Ground-state bootstrap of a double well coupled to three harmonic modes

On the whole of ℝ⁴, with ħ = 1, H = ½(p_x² + p_y² + p_z² + p_w²) + V and
  V = (x² − 1)² + y² + 2x²y² + (z − x²/4)² + 2(w − x)².
Bound the ground energy E₀ on both sides.

Bounds, including derived ones, are rounded outwards (lower ones down, upper ones up). Widths and growth factors come from the printed numbers, and keep two significant digits.

Expanded, V = 1.0625x⁴ + 2x²y² − 0.5x²z − 4xw + y² + z² + 2w² + 1. The ground state is invariant under y → −y and (x, w) → (−x, −w). The partial derivatives of V are
  V_x = 4.25x³ + 4xy² − xz − 4w
  V_y = 4x²y + 2y
  V_z = −0.5x² + 2z
  V_w = −4x + 4w
Stationarity, ⟨[H, O]⟩ = 0, gives
  O = xp_x: ⟨p_x²⟩ = 4.25⟨x⁴⟩ + 4⟨x²y²⟩ − ⟨x²z⟩ − 4⟨xw⟩
  O = yp_y: ⟨p_y²⟩ = 4⟨x²y²⟩ + 2⟨y²⟩
  O = zp_z: ⟨p_z²⟩ = −0.5⟨x²z⟩ + 2⟨z²⟩
  O = wp_w: ⟨p_w²⟩ = −4⟨xw⟩ + 4⟨w²⟩
  O = p_z: −0.5⟨x²⟩ + 2⟨z⟩ = 0
  O = xp_w − wp_x: −4.25⟨x³w⟩ − 4⟨xy²w⟩ + ⟨xzw⟩ − 4⟨x²⟩ + 4⟨xw⟩ + 4⟨w²⟩ = 0
So E₀ = ⟨ε⟩, with ε = 3.1875x⁴ + 6x²y² − 1.25x²z − 8xw + 2y² + 2z² + 4w² + 1.

Every state has ⟨O†O⟩ ≥ 0, and the ground state also has ⟨O†[H, O]⟩ ≥ 0, as O cannot lower its energy. For O = ∂_x + W, with a polynomial W, these are ⟨P⟩ ≥ 0 and ⟨N⟩ ≥ 0, where
  P = xV_x + W² − W_x, N = ½V_xx − 2WV_x + 0.5|∇W|², and likewise in the other variables.

From below:
  O = ∂_x + 1.6x − 1.3w: P₁ = 4.25x⁴ + 4x²y² − x²z + 2.56x² − 8.16xw + 1.69w² − 1.6
  O = ∂_y + 1.4y: P₂ = 4x²y² + 3.96y² − 1.4
  O = ∂_z + 1.4z − 0.4x²: P₃ = 0.16x⁴ − 1.62x²z + 3.96z² − 1.4
  O = ∂_w − 1.3x + 1.5w: P₄ = 1.69x² − 7.9xw + 6.25w² − 1.5
  ε − 0.5P₁ − 0.5P₂ − 0.5P₃ − 0.5P₄ = 0.9825x⁴ + 2x²y² + 0.06x²z − 2.125x² + 0.03xw + 0.02y² + 0.02z² + 0.03w² + 3.95
This equals 2.7 + 0.02y² + 2x²y² + Σ vᵀGv, where the positive pivots of G's Gaussian elimination show that it is a sum of squares:
  v = (z, x², 1), G = [0.02, 0.03, 0; 0.03, 0.9825, −1.0675; 0, −1.0675, 1.25], pivots ≈ 0.020, 0.94, 0.034
  v = (w, x), G = [0.03, 0.015; 0.015, 0.01], pivots ≈ 0.030, 0.0025
Hence E₀ ≥ 2.7.

Give weight 1 to x and y and weight 2 to z, w and each momentum. Both conditions, for all O up to a total weight, and stationarity, for products of two such O, form a semidefinite program in the moments. Its least and greatest ⟨H⟩ bound E₀, and its duals are checked exactly. The width between the bounds is relative to the zero-point energy, E₀ − min V ≈ 3.87.

constraints | free moments | lower | upper | width | seconds
⟨V⟩ with position moments only | 11 | 0 | none | — | 0.06
weight 2, without ⟨O†[H, O]⟩ ≥ 0 | 10 | 2.89 | none | — | 0.07
weight 2 (12 operators) | 10 | 2.89 | 4.40 | 0.39 | 0.1
weight 3 (28 operators) | 34 | 3.845 | 4.05 | 0.053 | 0.2
weight 4 (72 operators) | 86 | 3.873358 | 3.87372 | 9.4×10⁻⁵ | 4
weight 5 (144 operators) | 222 | 3.8734147 | 3.8734212 | 1.7×10⁻⁶ | 35

Trial states give E₀ ≤ 4.26 (Hartree product) and E₀ ≤ 3.8734178 (20 oscillator states a variable). The bootstrap's upper bound passes the first at weight 3.

With constraints left out at weight 4, each bound's distance from the opposite end of the best interval, [3.8734147, 3.8734178], grows by the factor in brackets:

restriction | lower | upper
momenta appear in no product | 3.826 (×790) | 4.23 (×1200)
no O above weight 2 mixes variables | 3.824 (×830) | 4.11 (×770)
⟨O†O⟩ only without momenta | 3.51 (×6100) | 3.907 (×110)
⟨O†[H, O]⟩ ≥ 0 only to weight 3, stationarity kept | 3.854 (×320) | 4.05 (×580)
no O of weight 4 acts on z | 3.87268 (×12) | 3.8783 (×16)

The same constraints bound other means. The further columns are uncertified.

mean of | certified at weight 4 | a loose optimum at weight 2, without ⟨O†[H, O]⟩ ≥ 0 | Hartree product state
z | [0.10767, 0.10787] | 0.26 | 0.068
x² | [0.43071, 0.43145] | 1.03 | 0.27
y² | [0.27081, 0.27106] | 0.35 | 0.28
z² | [0.36894, 0.36899] | 0.42 | 0.36
w² | [0.50164, 0.50241] | 1.06 | 0.27
x²y² | [0.09967, 0.09990] | 0 within 10⁻⁴ | 0.077
z²w² | [0.18988, 0.19019] | not fixed | 0.098
y²w² | [0.12589, 0.12606] | not fixed | 0.078
x⁴ | [0.44632, 0.44719] | 1.07 | 0.20

The covariance of x² and y² is in [−0.01728, −0.01674], so they are anticorrelated. O = x + 0.94w + 0.09xz − 0.11x³ − 0.08xy² has zero mean, ⟨O[H, O]⟩ ≤ 0.8177 and ⟨O²⟩ ≥ 1.2716, so E₁ − E₀ ≤ 0.644 (diagonalization gives 0.632). The harmonic approximation min V + ½Σω, with min V ≈ 0 and ω ≈ 1.32, 1.62, 2.45, 3.76, gives 4.575, which is provably too high.